Casimir bounds for Cr₈Cu₂ as a gyroelongated square bipyramid

Sites 1…8 are Cr³⁺ (s = 3/2); sites 9, 10 are Cu²⁺ (s = 1/2). H = Σ J Sᵢ·Sⱼ over 24 bonds (model values, cm⁻¹):
J = 20 on 1–2, 1–4, 1–5, 1–6, 2–3, 2–6, 2–7, 3–4, 3–7, 3–8, 4–5, 4–8, 5–6, 5–8, 6–7, 7–8
J = 10 on 1–9, 2–9, 3–9, 4–9, 5–10, 6–10, 7–10, 8–10
Bound E₀, the lowest of its 262,144 energies, by splitting H into solvable pieces.

Bounds are rounded outwards (lower ones down, upper ones up). Gaps, the slack and its shares come from the printed numbers.

If H is a sum of pieces, E₀ is at least the sum of their lowest eigenvalues. S(A) sums the spins on the sites A, so S(A)² = Σ s(s+1) + 2Σ Sᵢ·Sⱼ. Two such spins of sizes a and b, coupled to c (written a ⊗ b → c), have S(A)·S(B) = [c(c+1) − a(a+1) − b(b+1)]/2. Images are under the 16 symmetries generated by (1 2)(3 4)(5 7), (2 4)(5 6)(7 8) and (1 6)(2 5)(3 8)(4 7)(9 10).

Minimizing each bond, E₀ ≥ −16×20×(3/2)×(3/2 + 1) − 8×10×(1/2)×(3/2 + 1) = −1300. That would need S₁·S(2,4,5,6,9) = −4×3.75 − 1.25 = −16.25, below its minimum −11.25.

A star is a site with some of its neighbours. A linear program shares the couplings among stars:
  10 S₁·S(2,4,5,6,9) ≥ −10×(3/2)×(13/2 + 1) = −112.5 [8 images]
Pairs in several pieces get their full J: 2×10 = 20 on 1–2, 1–5 (and pairs equivalent by symmetry). So E₀ ≥ −8×112.5 = −900. No weights do better: ⟨Sᵢ·Sⱼ⟩ = −2.25 on 1–2, 1–4, 2–3, 3–4, 5–6, 5–8, 6–7, 7–8; −3 on 1–5, 1–6, 2–6, 2–7, 3–7, 3–8, 4–5, 4–8; −0.75 on 1–9, 2–9, 3–9, 4–9, 5–10, 6–10, 7–10, 8–10 obeys all such inequalities at this energy. But it makes S(1,2,6)² = 11.25 + 2×(−2.25 − 2×3) = −5.25, below its minimum 0.75.

Adding triangles:
  2.5 S₁·S(2,4) ≥ −2.5×(3/2)×(3 + 1) = −15 [8 images]
  5 S(1,2,6)² ≥ 5×(1/2)×(3/2) = 3.75 [8 images]
  2.5 S(1,2,9)² ≥ 2.5×(1/2)×(3/2) = 1.875 [8 images]
Pairs in several pieces get their full J: 10 + 5 + 2×2.5 = 20 on 1–2; 2×10 = 20 on 1–5; 2×5 = 10 on 1–9 (and pairs equivalent by symmetry). Subtract the squares' s(s+1) terms, 160×3.75 + 20×0.75 = 615. So E₀ ≥ −8×15 + 8×3.75 + 8×1.875 − 615 = −690. Bicliques such as S(1,3)·S(2,4,9) gain nothing.

S(A)², S(B)² and S(A)·S(B) commute, so mixed pieces are solvable too, bonded or not:
  (14/5) S(1,2,3,4)·S(5…9) + (23/10) S(1,2,3,4)² + (4/5) S(5…9)² is least at 1 ⊗ 3/2 → 1/2: (14/5)×(−5/2) + (23/10)×2 + (4/5)×(15/4) = 3/5 [2 images]
  (13/4) S₁·S(2,4,5,6,9) + (7/10) S(2,4,5,6,9)² is least at 3/2 ⊗ 5/2 → 1: (13/4)×(−21/4) + (7/10)×(35/4) = −175/16 [8 images]
  (23/40) S(1,2,3,4,9)² ≥ (23/40)×(1/2)×(3/2) = 69/160; likewise S(5,6,7,8,10)²
  −(22/5) S₉·S(5,6,7,8) + (11/10) S(5,6,7,8)² is least at 1/2 ⊗ 1 → 3/2: −(22/5)×(1/2) + (11/10)×2 = 0 [2 images]
  −(21/5) S₁·S(3,7,8) + (51/40) S(3,7,8)² is least at 3/2 ⊗ 3/2 → 3: −(21/5)×(9/4) + (51/40)×(15/4) = −747/160 [8 images]
  −(79/20) S₁·S₃ ≥ −(79/20)×(3/2)×(3/2) = −711/80; likewise S₂·S₄, S₅·S₇ and S₆·S₈
Pairs in several pieces get their full J: 23/5 + 2×13/4 + 51/20 + 11/5 + 8/5 + 7/5 + 23/20 = 20 on 1–2; 23/5 + 11/5 + 8/5 + 2×7/5 + 23/20 − 79/20 − 2×21/5 = 0 on 1–3; 2×13/4 + 2×14/5 + 2×51/20 + 2×7/5 = 20 on 1–5; 2×14/5 + 2×7/5 − 2×21/5 = 0 on 1–7; 13/4 + 14/5 + 2×7/5 + 23/20 = 10 on 1–9; 8/5 + 2×7/5 − 22/5 = 0 on 1–10 (and pairs equivalent by symmetry). Subtract the squares' s(s+1) terms, (456/5)×(15/4) + (167/20)×(3/4) = 27861/80. So E₀ ≥ 2×3/5 − 8×175/16 + 2×69/160 − 8×747/160 − 4×711/80 − 27861/80 = −2533/5.

Any state's mean energy bounds E₀ from above. A collinear state with 2, 4, 5, 7 down frustrates 1–6, 1–9, 2–7, 3–8, 3–9, 4–5, 6–10, 8–10 and gives −12×45 − 4×7.5 + 4×7.5 + 4×45 = −360. In a coupled state Sᵢ acts as gᵢS(A) (projection theorem), with g = 1 at first. Joining A to B adds the energy K times the product S(A)·S(B), where K = Σ J gᵢgⱼ over the bonds between them:
  Align S(1,3) to 3: g = 1/2.
  Align S(2,4) to 3: g = 1/2.
  Align S(5,7) to 3: g = 1/2.
  Align S(6,8) to 3: g = 1/2.
  S(5,7) with S(6,8), 3 ⊗ 3 → 0: product (0 − 12 − 12)/2 = −12, K = 4×20×(1/2)×(1/2) = 20, energy −240.
  S₉ with S₁₀, 1/2 ⊗ 1/2 → 0: product (0 − 0.75 − 0.75)/2 = −0.75, K = 0, energy 0.
  S(1,3) with S(2,4), 3 ⊗ 3 → 0: product (0 − 12 − 12)/2 = −12, K = 4×20×(1/2)×(1/2) = 20, energy −240.
So E₀ ≤ −2×240 = −480, with S = 0.

method | certified E₀ | relative gap to −489.87
24 bonds | ≥ −1300.00 | 165%
+ 230 stars | ≥ −900.00 | 84%
+ 16 triangles | ≥ −690.00 | 41%
+ 30 bicliques | ≥ −690.00 | 41%
26 pieces as above | ≥ −506.60 | 3.4%
best mixed pieces found (0.3 s) | ≥ −506.36 | 3.4%
SDP, ⟨O†O⟩ ≥ 0 for O linear in the spins (7 moments, <0.1 s) | ≥ −607.51 | 24%
SDP, O quadratic (88 moments, 0.1 s) | ≥ −498.54 | 1.8%
collinear | ≤ −360.00 | 27%
coupled | ≤ −480.00 | 2.0%
matrix-product state (78 multiplets kept, S = 0, 0.9 s) | ≤ −489.87 | 0

Uncertified ⟨Sᵢ·Sⱼ⟩, averaged over images, in the matrix-product state (coupled state in brackets): −2.90 (−3.00) on 1–2, −0.16 (0.00) on 1–5, −0.01 (0.00) on 1–9. The last split's slack, −489.87 + 506.6 = 16.73, divides among its pieces by how far their means in that state (from unrounded correlations) exceed their minima:
piece | mean | minimum | share with images
−4.2 S₁·S(3,7,8) + 1.275 S(3,7,8)² | −3.79 | −747/160 | 42%
3.25 S₁·S(2,4,5,6,9) + 0.7 S(2,4,5,6,9)² | −10.07 | −10.9375 | 41%
−3.95 S₁·S₃ | −8.37 | −8.8875 | 12%
−4.4 S₉·S(5,6,7,8) + 1.1 S(5,6,7,8)² | 0.17 | 0 | 2%
0.575 S(1,2,3,4,9)² | 0.55 | 69/160 | 1%
2.8 S(1,2,3,4)·S(5…9) + 2.3 S(1,2,3,4)² + 0.8 S(5…9)² | 0.645 | 0.6 | 1%
Rounding makes the shares total 99%.